Two-dimensional H₂⁺ at a bond length of 0.25, odd in z: finding a lower bound with a short, complete proof

An electron moves in the xz plane around two fixed nuclei on the z axis: A, of charge 1, at z = −0.125, and B, of charge 1, at z = 0.125. Its distances are a from A and b from B. E is the lowest level that is odd in z. In atomic units, without the constant Coulomb energy between A and B,
  H = −∇²/2 + V, with V = −1/a − 1/b.
A large variational calculation gives E ≈ −0.96084 (computed), and the continuum for this symmetry starts at 0. The task is to prove a lower bound without a basis set.

Use the elliptic coordinates λ = 4(a + b) and μ = 4(a − b), and let p = λ² − μ², so that λ ≥ 1, −1 ≤ μ ≤ 1 and V = −16λ/p. The lowest state is unique and has no nodes beyond those that its symmetry forces, so it is χ times a function of λ and μ that is even in μ, where χ = z. As ∇²χ = 0, ∇²(χf) = χΔf, where Δf = ∇²f + 2∇χ·∇f/χ. Then
  |∇λ|² = 64(λ² − 1)/p, |∇μ|² = 64(1 − μ²)/p, ∇λ·∇μ = 0, Δλ = 192λ/p − 128/(λp), Δμ = 128/(μp) − 192μ/p.

The local energy of φ = χ exp(−S) is
  W = Hφ/φ = V + ΔS/2 − |∇S|²/2.
For any state ψ of this form, integration by parts gives ⟨ψ|H − W|ψ⟩ = ∫|∇ψ − ψ∇φ/φ|²/2 ≥ 0, so E ≥ inf W (Barta's inequality). Here S must be finite inside the region. It may have cusps, but no kink across a line, which would add a delta function to W. To be checked by hand, the proof must be short, so allow at most 20 terms in the numerator of W minus a constant, as one fraction in λ and μ. Limits are for ε → 0⁺. Proved bounds are rounded outwards.

A beam search adds simple terms to S one at a time, within that limit, with constants sized from the variational calculation. At each step it keeps up to three forms of S, judged by their gap to the computed E and the length of the numerator, and in all it tries about 150. The steps below retrace the start of the winning form, and show in hindsight that all but the last fall short of the final bound. Each new term is compared with others that are picked afterwards, from those that do clearly worse, or from the best few of those that are too long for the search.

Start with S = αλ, for which
  W = −64α/(λp) − 32α²(λ² − 1)/p + 16(6α − 1)λ/p.
A search over simple configurations finds a few that bound inf W from above.
  At λ = 1, μ = 1 − ε (at B), εW tends to C₁ = 16α − 8, which must not be negative.
  At λ = 1/ε + 1, μ = 1 (far away, on the axis, on the side of B), W tends to W₁ = −32α².
So inf W ≤ W₁ + C₁ = −32α² + 16α − 8 = −6 − 2(4α − 1)². Whatever the coefficients, that is at most −6.

Some candidates for a term βf, with all the coefficients optimized (computed):
  f | terms in the numerator | best β | inf W
  μ² | 6 | −0.025 | −6.5
  μ²/(2 + μ²) | 21 | −0.064 | −7.1
  ln(λ² + μ²) | 15 | no gain (meaning under about 1% of what is left to gain)
  ln(λ) | 6 | 0.34 | −1.1
  μ⁶ | 9 | −0.0058 | −7.1
  λ² | 7 | no gain
The winning form has f = ln(λ), for which Δf = 64(2 − 1/λ²)/p, so that S = αλ + β ln(λ) and
  W = −32β(λ² − 1)/(λ²p) − 64β/(λ²p) − 64α/(λp) + 96β/p + 16(6α − 1)λ/p − 32(β/λ + α)²(λ² − 1)/p.
A search over simple configurations finds a few that bound inf W from above.
  At λ = 1 + ε, μ = 1 (at B), εW tends to C₁ = 16α + 16β − 8, which must not be negative.
  At λ = 6, μ = 1 (on the axis, 0.63 from B), W is W₁ = −32α² − 32αβ/3 − 8β²/9 + 1696α/105 + 568β/315 − 96/35.
  At λ = 11, μ = 0 (in the midplane), W is W₂ = −3840α²/121 − 7680αβ/1331 − 3840β²/14641 + 11552α/1331 + 7712β/14641 − 16/11.
So inf W ≤ 3W₁/5 + 2W₂/5 + C₁/27 = −19296α²/605 − 57952αβ/6655 − 140168β²/219615 + 86509232α/6288975 + 130415272β/69178725 − 131176/51975, which is concave. Whatever the coefficients, that is at most −1.04.

Some candidates for a term γf, with all the coefficients optimized (computed):
  f | terms in the numerator | best γ | inf W
  1/(3 + μ) + 1/(3 − μ) | 26 | −0.044 | −1.062
  μ⁶ | 10 | −0.00090 | −1.066
  1/λ | 8 | −0.29 | −0.974
  λ² | 8 | no gain
  ln(3 + μ) + ln(3 − μ) | 16 | 0.033 | −1.062
The winning form has f = 1/λ, for which Δf = −64/(λp), so that S = αλ + β ln(λ) + γ/λ.
The winning form has two more terms, μ² and 1/λ², which raise inf W to about −0.96123 (computed). But no short proof is found beyond this step, so stop here.
This step's optimum has α ≈ 0.173, β ≈ 0.0847 and γ ≈ −0.292. To leave room to round the coefficients, aim for E ≥ −0.975. No short proof of that is found, so settle for E ≥ −0.98.

Round the coefficients to fractions one at a time, optimizing the rest again. Repeat with larger denominators, and keep the shortest proof found. With S = 0.174λ + 0.084 ln(λ) − 0.29/λ,
  p(V + 0.98) = 0.98λ² − 16λ − 0.98μ²
  pΔS/2 = −2.688/λ² − 1.856/λ + 5.376 + 16.704λ
  p|∇S|²/2 = 32(0.29/λ² + 0.084/λ + 0.174)²(λ² − 1)
The variables separate, as p(W + 0.98) = F + G with
  F = 2.6912/λ⁴ + 1.55904/λ³ − 1.923968/λ² − 2.479616/λ + 2.8896 − 0.231424λ + 0.011168λ²
  G = −0.98μ²
Numerically, F is lowest near λ = 1.61, at 1.038, and G near μ = 1.00, at −0.980. As p > 0, it is enough to prove F ≥ 1 and G ≥ −1.
Clearing the denominators of F,
  N = 31250λ⁴(F − 1) = 84100 + 48720λ − 60124λ² − 77488λ³ + 59050λ⁴ − 7232λ⁵ + 349λ⁶
Put λ = 1 + v, with v ≥ 0. Then
  N = 47375 − 101858v − 5373v² + 93372v³ + 28125v⁴ − 5138v⁵ + 349v⁶
Rounding each coefficient down gives N ≥ Q, where
  Q = 47300 − 102000v − 5380v² + 93300v³ + 28100v⁴ − 5140v⁵ + 349v⁶
    Its terms come closest to cancelling near v = 0.6, so try simple squares, including some that are small there, and choose among them by linear programming:
    = 250(19 + 18v)(3 − 5v)² + 70v²(9 − 19v + 2v²)² + 4550 + 5200v² + 4740v³ + 310v⁴ + 180v⁵ + 69v⁶
Clearing the denominators of G,
  M = 50(1 + G) = 50 − 49μ²
Using the symmetry, take 0 ≤ μ ≤ 1. Then
  M = 50(1 − μ²) + μ²
In the final forms, every term is a product of squares and of factors that are nonnegative in the allowed ranges, so W ≥ −0.98 everywhere, and E ≥ −0.98.